Delsarte–Yudin and Cohn–Woo three-point bounds for 19 axes on ℝP⁴ with the Yukawa repulsion exp(−1.5r)/r

N = 19 undirected axes in ℝ⁵ act as classical particles. Two at an angle θ have the distance r = sin θ. The energy E sums exp(−1.5r)/r over all 171 pairs, and E₀ is its minimum.

Bounds are rounded outwards (lower ones down, upper ones up). The percentages that pairs and triples leave or close come from the printed bounds.

Write exp(−1.5r)/r as f(t), with t = cos²θ. The zonal polynomials of ℝP⁴ are P₁ = (5t − 1)/4, P₂ = (21t² − 14t + 1)/8, P₃ = (429t³ − 495t² + 135t − 5)/64, P₄ = (2431t⁴ − 4004t³ + 2002t² − 308t + 7)/128, … By the addition theorem, each structure factor S_k = 1 + (2/19) Σ_pairs P_k(t) is a sum of squares. For h = Σ c_k P_k,
E = 180.5 c₀ − 9.5 h(1) + Σ_pairs (f − h) + 9.5 Σ_(k≥1) c_k S_k,
so E₀ ≥ 180.5 c₀ − 9.5 h(1) if h ≤ f and c₁, c₂, … ≥ 0.

Where should h touch f? The uniform moments are ⟨t^j⟩ = 1/5, 3/35, 1/21, … If S₁ to S_m vanished, a particle's 18 partners would have Σ t^j = 19⟨t^j⟩ − 1 = 14/5, 22/35, −2/21, … up to j = m. Rule m, the Gauss or Radau quadrature for these sums, puts w partners at each root t of a polynomial. As f's derivatives are nonnegative, its Hermite interpolant there is an h ≤ f. Each has c_k ≥ 0, and proves E₀ ≥ 9.5 Σ w f. The last column is the rule's own 1 + Σ w P_(m+1)(t), which no real configuration can make negative. All entries are calculated from the unrounded t and w.
m | polynomial | t (w) | f(t) | lower bound | S_(m+1)
1 | 45t − 7 | 0.156 (18) | 0.2742 | 46.889 | −0.51
2 | t(49t − 11) | 0 (5.53), 0.224 (12.47) | 0.2231, 0.3031 | 47.6260 | 1.6
At m = 3, 21t² + 21t − 4 has a root outside (0, 1). Rule 2 has S₄ = 1.3, S₅ = 0.27, S₆ = 1.6, S₇ = 0.77, S₈ = 0.89, and nothing negative up to k = 14, so by duality those degrees add nothing.

For an explicit h of degree 2, round the nodes to 0, 0.2, 0.2 (doubled where h is tangent). Calculated unrounded and shown to 6 decimals, f's divided differences are
order 0: 0.22313, 0.292272, 0.292272
order 1: 0.345711, 0.427748
order 2: 0.410184
h = 0.22313 + 0.345711t + 0.410184t(t − 0.2)
= 0.22313 + 0.263674t + 0.410184t²
= 0.311024 + 0.429705 P₁ + 0.156261 P₂.
Here f − h = t(t − 0.2)² f⁽³⁾(ξ)/6 ≥ 0, h(1) = 0.89699 and E₀ ≥ 47.618.

Could real particles follow rule 2? Call its shells A, B. The polynomials ℓ_a = Σ ℓ_ak P_k that are 1 on shell a and 0 on the others are 0.1091 − 3.5636 P₁, 0.8909 + 3.5636 P₁. Sums of their products would be uniform averages, so a pair in shell c, at t, would carry 19 Σ ℓ_ak ℓ_bk P_k(t)/n_k − ℓ_a(1)δ_bc − ℓ_b(1)δ_ac triangles with the other sides a and b, where n_k = 1, 14 counts harmonics. The table uses the unrounded t and ℓ.
ab on c | Gram determinant (best signs) | count
AA on A | 1 | 2.826
AB on A | 0.776 | 1.701
BB on A | 0.551 | 10.772
AA on B | 0.776 | 0.754
AB on B | 0.551 | 4.774
BB on B | 0.539 | 6.699
The counts aren't all integers.

For three distinct particles x, y, z let u = x·y, v = x·z, p = y·z − uv and q = (1 − u²)(1 − v²). The zonal polynomials of the azimuths about x become Q₀ = 1, Q₁ = p, Q₂ = (4p² − q)/3, Q₃ = 2p³ − pq, Q₄ = (16p⁴ − 12p²q + q²)/5, Q₅ = (16p⁵ − 16p³q + 3pq²)/3, … Averaged over triples, for i, j of the parity of k, M_k[i, j] = 17⟨u^i v^j Q_k⟩ + ⟨u^(i+j) (1 − u²)^k⟩ is positive semidefinite, by the same addition theorem, and the Gram determinant requires q ≥ p². A semidefinite program adds this up to total degree D, and interval arithmetic verifies its bound.
D | moments | nearest shells t (w) with w > 0.06, uncertified | lower bound | seconds
8 | 14 | 0 (5.5), 0.22 (12.5) | no gain | 0.09
12 | 33 | 0 (5.5), 0.22 (12.5) | no gain | 0.3
16 | 63 | 0 (5.5), 0.22 (12.5) | no gain | 0.9
20 | 107 | 0.0005 (5.4), 0.2 (7.4), 0.25 (5.2) | 47.6335 | 6.9
24 | 168 | 0.003 (5.5), 0.22 (12.5) | 47.6337 | 33

The best of 1000 numerical descents has, numerically, 7 kinds of site, with t from 0 to 0.329. Its verified energy gives 47.6337 ≤ E₀ ≤ 47.7002. Random positions average 58.56, so the correlation energy (the amount that the upper bound saves) is 10.86. Pairs alone leave 0.68% of the correlation energy. Triples close 0% of that at D = 8, 0% at D = 12, 0% at D = 16, 10.1% at D = 20 and 10.4% at D = 24, leaving 0.61%.

At D = 20 the gain over pairs (uncertified) falls to 64% without M₁, 52% without M₂ and 60% without M₃. It stays above 95% without any one of q ≥ p², M₀, M₄ and M₅. These tests don't cover the other constraints. At D = 24, S₁ to S₄ are 0, 0, 1.6, 1.2 in the relaxed optimum (where 0 means under 10⁻⁴) and 0.00031, 0.013, 1.6, 1.1 in the trial. On the trial, the certificate's slack comes from penalized triangles (38%), M₂ (26%), M₈ (14%), M₃ (14%), M₁ (6%) and smaller terms (2%). No pair's slack can exceed the gap, so interval bounds on it show that a ground state has every r ≥ 0.35.